Certified correlations of the spin-½ XY comb with a Dzyaloshinskii–Moriya term

Each cell n ∈ ℤ has spins aₙ and bₙ of length ½ (ħ = 1), and

H = Σₙ [−aˣₙaˣₙ₊₁ − 0.5 (aʸₙaʸₙ₊₁ + aˣₙbˣₙ) − 0.25 aʸₙbʸₙ + 0.25 (aᶻₙaˣₙ₊₁ − aˣₙaᶻₙ₊₁)].

Bound the mean of O = aˣₙbˣₙ, averaged over n, in every ground state, and then other correlations.

Bounds are rounded outwards (lower ones down, upper ones up). Widths come from the printed bounds.

The spectrum of O runs from −0.25 to 0.25. A matrix-product state of bond dimension χ = 32 has energy at most U = −0.38964 per cell. A ground state of H is a trial state for H + tΣₙO, so if that operator's energy is at least L(t), then t⟨O⟩ ≥ L(t) − U.

For t = 0.25, that operator is the sum of the translates of

K = −0.6 aˣ₁aˣ₂ − 0.4 aˣ₂aˣ₃ − 0.24 aʸ₁aʸ₂ − 0.26 aʸ₂aʸ₃ − 0.06 aˣ₁bˣ₁ − 0.19 aˣ₂bˣ₂ − 0.08 aʸ₁bʸ₁ − 0.17 aʸ₂bʸ₂ + 0.14 (aᶻ₁aˣ₂ − aˣ₁aᶻ₂) + 0.11 (aᶻ₂aˣ₃ − aˣ₂aᶻ₃).

The lowest of the 32 levels of K is −0.3442. So ⟨O⟩ ≥ (−0.345 + 0.38964)/0.25 ≥ 0.178.

Averaged over translations, any state's density matrix on the consecutive sites a₁, b₁, a₂, b₂, a₃, b₃, a₄ (written a₁…a₄) has equal marginals on its first and last five spins. Minimizing the energy over all such matrices, at round values of t picked with hindsight from the optimization below, gives:

t | L(t) | ⟨O⟩
−1 | −0.6355 | ≤ 0.2459
−0.5 | −0.5122 | ≤ 0.2452
−0.2 | −0.43873 | ≤ 0.2455
0.1 | −0.36624 | ≥ 0.2340
0.2 | −0.34255 | ≥ 0.2354
0.5 | −0.2922 | ≥ 0.1948

With t optimized for each side, and shown rounded, the interval closes as follows. Each row rests on separate certificates, which are not printed. At infinite t, H drops out, which leaves a bound on O alone, such as an end of its spectrum. Widths are fractions of the operator's spectral range.

best cluster tried of each length, by L(0) | L(0) | best t (lower, upper) | ⟨O⟩ | width | time
a₁b₁a₂ | −0.438 | 0.474, −∞ | 0.014 to 0.25 | 47% | 0.03 s
a₁…b₂ | −0.435 | 0.47, −8.2 | 0.014 to 0.25 | 47% | 0.04 s
a₁…a₃ | −0.3925 | 0.23, −1.0 | 0.219 to 0.247 | 5.6% | 0.06 s
a₁…b₃ | −0.3924 | 0.26, −0.99 | 0.222 to 0.247 | 5.0% | 0.1 s
a₁…a₄ | −0.39024 | 0.183, −0.37 | 0.2355 to 0.2450 | 1.9% | 0.8 s

Without any U, a₁…a₄ allows −0.25 to 0.25; with U = −0.37499 (χ = 1), 0.190 to 0.25.

The same method bounds other means. The last two columns, from the density matrix that gives L(0) and from the trial state, are uncertified.

operator | spectral range | proved on a₁…a₄ | width | at L(0) | trial state
aˣₙaˣₙ₊₁ | 0.5 | 0.231 to 0.242 | 2.2% | 0.237 | 0.238
aʸₙaʸₙ₊₁ | 0.5 | 0.035 to 0.059 | 4.8% | 0.047 | 0.043
aˣₙbˣₙ | 0.5 | 0.2355 to 0.2450 | 1.9% | 0.2410 | 0.2426
aʸₙbʸₙ | 0.5 | 0.022 to 0.051 | 5.8% | 0.036 | 0.034
aᶻₙaˣₙ₊₁ − aˣₙaᶻₙ₊₁ | 1 | −0.0029 to 0.0011 | 0.40% | −0.0006 | −0.0006
aᶻₙbᶻₙ | 0.5 | −0.047 to −0.020 | 5.4% | −0.034 | −0.032
bᶻₙaᶻₙ₊₁ | 0.5 | −0.012 to 0.009 | 4.2% | −0.002 | −0.002
bʸₙaʸₙ₊₁ | 0.5 | −0.002 to 0.022 | 4.8% | 0.010 | 0.008
aᶻₙaᶻₙ₊₁ | 0.5 | −0.052 to −0.032 | 4.0% | −0.042 | −0.040

The signs of ⟨aᶻₙaˣₙ₊₁ − aˣₙaᶻₙ₊₁⟩, ⟨bᶻₙaᶻₙ₊₁⟩ and ⟨bʸₙaʸₙ₊₁⟩ stay open.